Lattice gas on the Cairo pentagonal lattice, with a hard core, V₃, ε_A and ε_B

The infinite Cairo pentagonal lattice has sites (0,0), (4,4) of type A and (1,−3), (−3,−1), (3,1), (−1,3) of type B, repeated with periods (8,0) and (0,8), with metric R² = x² + y². Each site has an occupation n = 0 or 1, and H = Σ V nᵢnⱼ, counting each pair once, with couplings labelled by symmetry class. No two particles may form a pair of class 1 or 2. A particle also costs ε_A on type A and ε_B on type B.

class | R² | example | pairs per site
1 | 8 | (5,−1) to (3,1), B–B | 1/3
2 | 10 | (0,0) to (3,1), A–B | 4/3
3 | 20 | (3,1) to (−1,3), B–B | 4/3

Bound the least energy per site E₀ at each density θ from 0 to close packing, for (V₃, ε_A, ε_B) = (1, 0, 1), (−8, 0, 5) and (6, 1, 0).

With spatial averages θ = ⟨n⟩ and P = ⟨nᵢnⱼ⟩, the energy per site is E = (4/3)V₃P₃ + (1/3)ε_A θ_A + (2/3)ε_B θ_B. An inequality that holds in every state of a small cluster can be averaged over all the cluster's symmetry images. That makes it a linear constraint on these moments in any configuration, periodic or not. Below, a, b, c, … are the values on a cluster's sites, in order, and brackets give the classes of their pairs. Coexisting domains of two structures attain the chord between their points (θ, E). Kanamori's method proves a chord to be E₀ by writing E minus the chord as a sum of nonnegative terms. Overall θ = (θ_A + 2θ_B)/3.

For (1, 0, 1), E = (2/3)θ_B + (4/3)P₃. A search of periodic cells suggests these structures, with moments (θ_A, θ_B, P₃):
I: the empty lattice; (0, 0, 0); θ = 0, E = 0
II: particles on type A and vacancies on type B; (1, 0, 0); θ = 1/3, E = 0
III: particles only at (5,−1), (0,0), (−5,1), (7,3), (1,5), with periods (8,8), (8,−8) (12-site cell); (1/4, 1/2, 1/4); θ = 5/12, E = 2/3

Chord I–II is exact, as E = (2/3)θ_B + (4/3)P₃ ≥ 0.
On the triangle a (3,1), b (−1,3), c (1,5) [types BBB; bc excluded; ab, ac in class 3], the integer N = b+c−a has ⟨N⟩ = θ_B and ⟨N²⟩ = 3θ_B − 4P₃, so N(N−1) ≥ 0 gives L₁ = θ_B − 2P₃ ≥ 0.
On the right triangle a (0,0), b (3,1), c (−1,3) [types ABB; ab, ac excluded; bc in 3], (a+b+c−1)(a+b+c−2) ≥ 0 gives L₂ = 1 − θ_A − 2θ_B + P₃ ≥ 0.
Chord II–III is exact, as E − (8θ − 8/3) = (2/3)L₁ + (8/3)L₂ ≥ 0.
On (5,−1), (3,1) [types BB; excluded], L₃ = ⟨(1−a)(1−b)⟩ = 1 − 2θ_B ≥ 0.
Also 5/12 − θ = (1/6)L₁ + (1/3)L₂ + (1/12)L₃, so III is close-packed.

So at chemical potential μ the ground state has θ = 1/3 for 0 < μ < 8. A linear program at fixed θ also bounds E₀, starting from the range that the one-site moments leave each term alone (Fréchet's inequalities). The table gives its bound at the θ of II and III as larger clusters are admitted, and the worst gap there, relative to |E| = 2/3 of III.

θ | 1/3 | 5/12 | gap
each term alone (Fréchet) | 0 | 1/12 | 88%
plus L on ≤ 2 sites | 0 | 1/12 | 88%
plus L on ≤ 3 sites | 0 | 2/3 | 0

For (−8, 0, 5), E = (10/3)θ_B − (32/3)P₃. The candidates are:
I: θ = 0, E = 0
IV: particles only where y ≡ 1 mod 4 (6-site cell); (0, 1/2, 1/4); θ = 1/3, E = −1
III: θ = 5/12, E = −1

Chord I–IV is exact, as E + 3θ = (16/3)L₁ + θ_A ≥ 0.
Chord IV–III is exact, as E + 1 = (16/3)L₁ + L₃ ≥ 0.
So θ = 1/3 for −3 < μ < 0. At θ = 1/3 the linear program's bound, with Fréchet's inequalities always kept, drops from −1 to −11/3 without L₁. No other single L matters there.

For (6, 1, 0), E = (1/3)θ_A + 8P₃. The candidates are:
I: θ = 0, E = 0
V: particles only where y ≡ 1 mod 6 (18-site cell); (0, 1/3, 0); θ = 2/9, E = 0
VI: particles only where x + y ≡ 0, 6, 10 mod 16 (12-site cell); (1/2, 1/4, 0); θ = 1/3, E = 1/6
III: θ = 5/12, E = 25/12

Chord I–V is exact, as E = (1/3)θ_A + 8P₃ ≥ 0.
On a (1,−3), b (−3,−1), c (0,0), d (−5,1), e (3,1), f (−1,3), g (1,5) [types BBABBBB], add these lines, whose means follow the arrows:
  −c → −θ_A
  −(b + d + e + g) − 2f → −6θ_B
  2df + ae + bf + ef + eg → 6P₃
  dg − ad → 0, in a further class 7, with R² = 52
Over 40 allowed states the least sum is −2, so L₄ = 2 − θ_A − 6θ_B + 6P₃ ≥ 0.
Chord V–VI is exact, as E − ((3/2)θ − 1/3) = (1/6)L₄ + 7P₃ ≥ 0.
On the sites of L₄, add:
  −2c → −2θ_A
  −(d + e + g) − 2b − 3f → −8θ_B
  2(bf + df) + ef + eg → 6P₃
  dg − ad → 0, in class 7
Over 40 allowed states the least sum is −3, so L₅ = 3 − 2θ_A − 8θ_B + 6P₃ ≥ 0.
Chord VI–III is exact, as E − (23θ − 15/2) = 7L₂ + (1/6)L₅ ≥ 0.
So θ = 2/9 for 0 < μ < 3/2 and θ = 1/3 for 3/2 < μ < 23. At θ = 5/12 the linear program's bound drops from 25/12 to 1/3 without L₂. No other single L matters there.

The searches whose results were kept took 0.1 s, with candidate clusters and inequalities already listed.